Hydrogen in a hard sphere with a magnetic field

In atomic units and without spin, H = ½(p + A)² − 1/r, with A = 0.1(−y, x, 0), in the continuum ball r < 4, with ψ = 0 at its wall. Enclose E, the lowest level with L_z = −2 and odd parity in z. Levels are counted within that sector.

Bounds are rounded outwards (lower ones and floors down, upper ones up). Gaps come from the printed numbers.

Split off U = 0.005(x² + y²), which is at least 0 in the ball. The rest, including 0.1L_z, separates, and local energies bound its first levels:
level | orbital | at least
1 | 4f | 0.9430
2 | 6h | 2.1869
3 | 5f | 2.7223

Try f = r³(4 − r)Y(3, −2), where Y(ℓ, m) are normalized spherical harmonics with Condon–Shortley signs.
  (x² + y²)Y(3, −2) = r²[(2/3)Y(3, −2) − (2√11/33)Y(5, −2)], and ⟨r²⟩ = 120/13.
With ⟨½p²⟩ = 55/32 and ⟨1/r⟩ = 11/32, E ≤ 55/32 − 0.34375 − 0.2 + 2/65 ≤ 1.2058, and the variance is 1.562. Temple's bound E ≥ ⟨H⟩ − variance/(ρ − ⟨H⟩) needs a floor ρ under level 2 but above ⟨H⟩, and 2.1869 is one.

With ρ = 2.1869 as the floor for level 2, the single function f gives about 1.20577 − 1.562/0.9811, so E ≥ −0.4. Two orthogonal functions, each normalized, do better:
function | row of H | row of H² | coefficient
r³(4 − r)Y(3, −2) | 1.2058, 0.7898 | 3.0163, 7.6569 | 20
r³(4 − r)(r − 3)Y(3, −2) | 0.7898, 3.6183 | 7.6569, 29.5025 | −5
That mixture has ⟨H⟩ ≈ 414.8175/425 ≈ 0.97604, ⟨H²⟩ ≈ 412.7025/425 ≈ 0.97106 and variance 0.01841, so 0.960 ≤ E ≤ 0.977.

Lehmann's lower bound is Temple's for the best mixture. Here it and Ritz's upper bound use polynomials in r, x, y and z that vanish at the wall, and Δ ≈ 1.24 is the distance to level 2.
degree | functions | Lehmann from 2.1869 | Ritz | gap/Δ | seconds, given the matrices
4 | 1 | −0.4 | 1.3 | 1.4 | 0.003
5 | 2 | 0.9612 | 0.9703 | 0.0073 | 0.003
6 | 4 | 0.9663 | 0.9687 | 0.0019 | 0.003
7 | 6 | 0.96801 | 0.96815 | 1.1e-4 | 0.003
8 | 9 | 0.9681288 | 0.9681326 | 3.1e-6 | 0.003
10 | 16 | 0.9681322060 | 0.9681322077 | 1.4e-9 | 0.003

The best function has ⟨x² + y²⟩ ≈ 4.99 (f has 6.15), and its largest weights are 0.999959 on Y(3, −2) and 4.1e-5 on Y(5, −2) (uncertified).

Scaling the applied field:
factor | steps in s | level 2's floor before | after | lower | upper
0.1 | 0 | 2.3669 | 2.3669 | 1.123314 | 1.123315
0.3 | 0 | 2.3269 | 2.3269 | 1.085327 | 1.085328
0.7 | 0 | 2.2469 | 2.2469 | 1.015371 | 1.015372
1 | 0 | 2.1869 | 2.1869 | 0.968132 | 0.968133
1.3 | 0 | 2.1269 | 2.1269 | 0.925317 | 0.925318